A Schur complement for Rydberg atoms with blockade on a graph of seven sites and eight bonds

The bonds ⟨ij⟩ are 1–2, 1–3, 2–3, 3–4, 4–5, 5–6, 5–7, 6–7. Each atom is 0 or 1 (excited, at energy δ), and bonded atoms are never both excited. Each allowed flip has amplitude −g. Enclose the lowest eigenvalue E₀ for
  (a) g = 1 on sites 3, 4, 5 and 2 elsewhere; δ = 4 on site 4, 1 on sites 3, 5 and −1 elsewhere
  (b) g = 1; δ = −4
  (c) g = 1; δ = 4

Bounds, including intermediate ones, are rounded outwards (lower ones down, upper ones up). Percentages come from the rounded numbers as printed.

(a) No off-diagonal element is positive, so by Perron–Frobenius some ground state is nonnegative and has every symmetry. Up to the site permutations (1 6 2 7)(3 5) and (1 2), the amplitudes (with their weights) are ψ₁ on 0000000 (1), ψ₂ on 1000000 (4), ψ₃ on 0010000 (2), ψ₄ on 0001000 (1), ψ₅ on 1001000 (4), ψ₆ on 1000100 (4), ψ₇ on 1000010 (4), ψ₈ on 0010100 (1), ψ₉ on 1001010 (4). The weight w counts the configurations that share an amplitude. H is symmetric for the squared norm Σ wψ², and ⟨H⟩ = Σ wψ(Hψ)/Σ wψ². On the amplitudes, H acts as
  (Hψ)₁ = −8ψ₂ − 2ψ₃ − ψ₄
  (Hψ)₂ = −2ψ₁ − ψ₂ − ψ₅ − ψ₆ − 4ψ₇
  (Hψ)₃ = −ψ₁ + ψ₃ − 4ψ₆ − ψ₈
  (Hψ)₄ = −ψ₁ + 4ψ₄ − 8ψ₅
  (Hψ)₅ = −ψ₂ − 2ψ₄ + 3ψ₅ − 4ψ₉
  (Hψ)₆ = −ψ₂ − 2ψ₃
  (Hψ)₇ = −4ψ₂ − 2ψ₇ − ψ₉
  (Hψ)₈ = −2ψ₃ + 2ψ₈
  (Hψ)₉ = −4ψ₅ − ψ₇ + 2ψ₉

Single out ψ₇, which has the lowest diagonal entry. Call its index a, and write Hₐₖ for the coefficient of ψₖ in (Hψ)ₐ. The block Q of the other amplitudes has no positive off-diagonal element. So for any positive vector u, it exceeds the diagonal matrix of the ratios dₖ = (Qu)ₖ/uₖ by a sum of squares. Eliminating those amplitudes then proves H ≥ E, if E is below every dₖ and Σₖ HₐₖHₖₐ/(dₖ − E) ≤ Hₐₐ − E. With u = (40, 32, 9, 10, 8, 7, 2, 7) the ratios are −71/10, −127/32, −61/9, −32/5, −7, −50/7, −7, −18/7, and E = −7.19 passes:
  16/(−127/32 + 7.19) + 1/(−18/7 + 7.19) ≤ 5.1836 ≤ −2 + 7.19 = 5.19.

For an upper bound, ψ = (21, 17, 4, 5, 4, 4, 14, 1, 3) has Hψ = (−149, −123, −34, −33, −27, −25, −99, −6, −24) and ⟨H⟩ = (−3129 − 8364 − 272 − 165 − 432 − 400 − 5544 − 6 − 288)/(441 + 1156 + 32 + 25 + 64 + 64 + 784 + 1 + 36) ≤ −7.1456. Second-order perturbation theory, Hₐₐ − Σₖ HₐₖHₖₐ/(Hₖₖ − Hₐₐ), gives −2 − 16 − 1/4 = −18.25, provably too low.

Hence −7.19 ≤ E₀ ≤ −7.1456, a gap of 0.86% of the trial energy's depth below the best unsymmetrized configuration (at −2). Numerically (uncertified) E₀ ≈ −7.1515, so the lower bound has 87% of the slack.

(b) Now
  (Hψ)₁ = −4ψ₂ − 2ψ₃ − ψ₄
  (Hψ)₂ = −ψ₁ − 4ψ₂ − ψ₅ − ψ₆ − 2ψ₇
  (Hψ)₃ = −ψ₁ − 4ψ₃ − 2ψ₆ − ψ₈
  (Hψ)₄ = −ψ₁ − 4ψ₄ − 4ψ₅
  (Hψ)₅ = −ψ₂ − ψ₄ − 8ψ₅ − 2ψ₉
  (Hψ)₆ = −ψ₂ − ψ₃ − 8ψ₆
  (Hψ)₇ = −2ψ₂ − 8ψ₇ − ψ₉
  (Hψ)₈ = −2ψ₃ − 8ψ₈
  (Hψ)₉ = −2ψ₅ − ψ₇ − 12ψ₉

Single out ψ₉. With u = (1, …, 1) the ratios are −7, −9, −8, −9, −10, −10, −10, −10, and E = −13.45 passes:
  4/(−10 + 13.45) + 1/(−10 + 13.45) ≤ 1.4493 ≤ −12 + 13.45 = 1.45.

With u = (1, 2, 1, 3, 5, 1, 3, 1) the ratios are −13, −21/2, −8, −11, −9, −11, −28/3, −10, and E = −13.21 passes:
  4/(−9 + 13.21) + 1/(−28/3 + 13.21) ≤ 1.2081 ≤ −12 + 13.21 = 1.21.

For an upper bound, ψ = (1, 3, 0, 5, 12, 1, 6, 0, 26) has Hψ = (−17, −38, −3, −69, −156, −11, −80, 0, −342) and ⟨H⟩ = (−17 − 456 − 345 − 7488 − 44 − 1920 − 35568)/(1 + 36 + 25 + 576 + 4 + 144 + 2704) ≤ −13.1340. Second-order perturbation theory gives −12 − 1 − 1/4 = −13.25, provably too low.

Hence −13.21 ≤ E₀ ≤ −13.1340, a gap of 6.7% of the trial energy's depth below the best unsymmetrized configuration (at −12). Numerically E₀ ≈ −13.1372, so the lower bound has 96% of the slack.

(c) Now
  (Hψ)₁ = −4ψ₂ − 2ψ₃ − ψ₄
  (Hψ)₂ = −ψ₁ + 4ψ₂ − ψ₅ − ψ₆ − 2ψ₇
  (Hψ)₃ = −ψ₁ + 4ψ₃ − 2ψ₆ − ψ₈
  (Hψ)₄ = −ψ₁ + 4ψ₄ − 4ψ₅
  (Hψ)₅ = −ψ₂ − ψ₄ + 8ψ₅ − 2ψ₉
  (Hψ)₆ = −ψ₂ − ψ₃ + 8ψ₆
  (Hψ)₇ = −2ψ₂ + 8ψ₇ − ψ₉
  (Hψ)₈ = −2ψ₃ + 8ψ₈
  (Hψ)₉ = −2ψ₅ − ψ₇ + 12ψ₉

Single out ψ₁. With u = (1, …, 1) the ratios are 0, 1, 0, 4, 6, 5, 6, 9, and E = −2.6 passes:
  4/(0 + 2.6) + 2/(1 + 2.6) + 1/(0 + 2.6) ≤ 2.4787 ≤ 2.6.

With u = (3, 3, 3, 1, 1, 1, 1, 1) the ratios are 8/3, 3, 8/3, 0, 2, 1, 2, 9, and E = −1.61 passes:
  4/(8/3 + 1.61) + 2/(3 + 1.61) + 1/(8/3 + 1.61) ≤ 1.6030 ≤ 1.61.

For an upper bound, ψ = (23, 5, 5, 5, 1, 1, 1, 1, 0) has Hψ = (−35, −7, −6, −7, −2, −2, −2, −2, −3) and ⟨H⟩ = (−805 − 140 − 60 − 35 − 8 − 8 − 8 − 2)/(529 + 100 + 50 + 25 + 4 + 4 + 4 + 1) = −1066/717 ≤ −1.4867. Second-order perturbation theory gives −1 − 1/2 − 1/4 = −1.75, provably too low.

Hence −1.61 ≤ E₀ ≤ −1.4867, a gap of 8.3% of the trial energy's depth below the best unsymmetrized configuration (at 0). Numerically E₀ ≈ −1.4925, so the lower bound has 95% of the slack.